A sum of squares for three coupled anharmonic coordinates

(a) A particle in three dimensions has H = −∇² + V with V = x⁴ + 4x²y² + z⁴ + y² − 2yz − z²/4 (ħ²/2m = 1). E₀ is its lowest energy. Enclose E₀ between a sum of squares and a Gaussian.
(b) As in (a), with V = x⁴ + 4x²y² + 2z⁴ + y² − 2yz − z²/4.
(c) As in (a), with V = x⁴ + 4x²y² + 4z⁴ + y² − 2yz − z²/4.

Bounds are rounded outwards (lower ones down, upper ones up). Gaps and percentages come from the rounded numbers as printed.

(a) For any real vector field W, H = ΣAᵢ†Aᵢ + U with Aᵢ = ∂ᵢ + Wᵢ and U = V + div W − |W|². So E₀ ≥ min U.

W = (x/2, y/2, z/2) has div W = 3/2 and |W|² = x²/4 + y²/4 + z²/4, so
  U = x⁴ + 4x²y² + z⁴ − x²/4 + 3y²/4 − 2yz − z²/2 + 3/2
    = (x² − 1/8)² + (z² − 11/12)² + 4x²y² + (3/4)(y − 4z/3)² + 371/576
and E₀ ≥ 371/576 > 0.64.

W = (x, 3y/4 − z/2, z − y/2) has div W = 11/4 and |W|² = x² + 13y²/16 − 7yz/4 + 5z²/4, so
  U = x⁴ + 4x²y² + z⁴ − x² + 3y²/16 − yz/4 − 3z²/2 + 11/4
    = (x² − 1/2)² + (z² − 19/24)² + 4x²y² + (3/16)(y − 2z/3)² + 1079/576
and E₀ ≥ 1079/576 > 1.87.

Upper bound. Let ψ² be Gaussian with covariance C = [[α, 0, 0], [0, β, κ], [0, κ, δ]] and mean 0, so that its kinetic energy is tr C⁻¹/4. Here ⟨V⟩ = 3α² + 4αβ + 3δ² + β − 2κ − δ/4. With α = 1/3, β = 1/3, δ = 1/3 and κ = 1/12, E₀ ≤ (3/4 + 4/5 + 4/5) + (1/3 + 4/9 + 1/3 + 1/3 − 1/6 − 1/12) = 319/90 < 3.55.

So 1.87 ≤ E₀ ≤ 3.55, a gap of 44% of the zero-point energy (3.79). Numerically (uncertified) E₀ ≈ 3.399. On the same scale the lower bounds 0.64 and 1.87 miss it by 73% and 40%, and the upper by 4.0%.

(b) W = (x/2, y/2, z/2) has div W = 3/2 and |W|² = x²/4 + y²/4 + z²/4, so
  U = x⁴ + 4x²y² + 2z⁴ − x²/4 + 3y²/4 − 2yz − z²/2 + 3/2
    = (x² − 1/8)² + 2(z² − 11/24)² + 4x²y² + (3/4)(y − 4z/3)² + 613/576
and E₀ ≥ 613/576 > 1.06.

W = (5x/4, y/2, z) has div W = 11/4 and |W|² = 25x²/16 + y²/4 + z², so
  U = x⁴ + 4x²y² + 2z⁴ − 25x²/16 + 3y²/4 − 2yz − 5z²/4 + 11/4
    = (x² − 25/32)² + 2(z² − 11/16)² + 4x²y² + (3/4)(y − 4z/3)² + z²/6 + 1223/1024
and E₀ ≥ 1223/1024 > 1.19.

W = (x, 4y/5 − 2z/5, 6z/5 − 2y/5) has div W = 3 and |W|² = x² + 4y²/5 − 8yz/5 + 8z²/5, so
  U = x⁴ + 4x²y² + 2z⁴ − x² + y²/5 − 2yz/5 − 37z²/20 + 3
    = (x² − 1/2)² + 2(z² − 41/80)² + 4x²y² + (1/5)(y − z)² + 7119/3200
and E₀ ≥ 7119/3200 > 2.22.

Upper bound. Here ⟨V⟩ = 3α² + 4αβ + 6δ² + β − 2κ − δ/4. With α = 1/3, β = 1/3, δ = 1/3 and κ = 1/15, E₀ ≤ (3/4 + 25/32 + 25/32) + (1/3 + 4/9 + 2/3 + 1/3 − 2/15 − 1/12) = 2789/720 < 3.88.

So 2.22 ≤ E₀ ≤ 3.88, a gap of 42% of the zero-point energy (3.93). Numerically (uncertified) E₀ ≈ 3.731. On the same scale the lower bounds 1.06, 1.19 and 2.22 miss it by 68%, 65% and 38%, and the upper by 3.8%.

(c) W = (2x/3, 2y/3, 2z/3) has div W = 2 and |W|² = 4x²/9 + 4y²/9 + 4z²/9, so
  U = x⁴ + 4x²y² + 4z⁴ − 4x²/9 + 5y²/9 − 2yz − 25z²/36 + 2
    = (x² − z²/2 − 2/9)² + (15/4)(z² − 7/18)² + 4x²y² + x²z² + (5/9)(y − 9z/5)² + z²/5 + 1793/1296
and E₀ ≥ 1793/1296 > 1.38.

W = (5x/4, 3y/4, z) has div W = 3 and |W|² = 25x²/16 + 9y²/16 + z², so
  U = x⁴ + 4x²y² + 4z⁴ − 25x²/16 + 7y²/16 − 2yz − 5z²/4 + 3
    = (x² − 25/32)² + 4(z² − 15/32)² + 4x²y² + (7/16)(y − 16z/7)² + 3z²/14 + 1547/1024
and E₀ ≥ 1547/1024 > 1.51.

W = (x, 5y/6 − z/3, 5z/3 − y/3) has div W = 7/2 and |W|² = x² + 29y²/36 − 5yz/3 + 26z²/9, so
  U = x⁴ + 4x²y² + 4z⁴ − x² + 7y²/36 − yz/3 − 113z²/36 + 7/2
    = (x² − 1/2)² + 4(z² − 61/144)² + 4x²y² + (7/36)(y − 6z/7)² + 3z²/28 + 13127/5184
and E₀ ≥ 13127/5184 > 2.53.

Upper bound. Here ⟨V⟩ = 3α² + 4αβ + 12δ² + β − 2κ − δ/4. With α = 3/10, β = 2/5, δ = 1/5 and κ = 1/25, E₀ ≤ (5/6 + 125/196 + 125/98) + (27/100 + 12/25 + 12/25 + 2/5 − 2/25 − 1/20) = 2497/588 < 4.25.

So 2.53 ≤ E₀ ≤ 4.25, a gap of 41% of the zero-point energy (4.21). Numerically (uncertified) E₀ ≈ 4.117. On the same scale the lower bounds 1.38, 1.51 and 2.53 miss it by 65%, 62% and 38%, and the upper by 3.2%.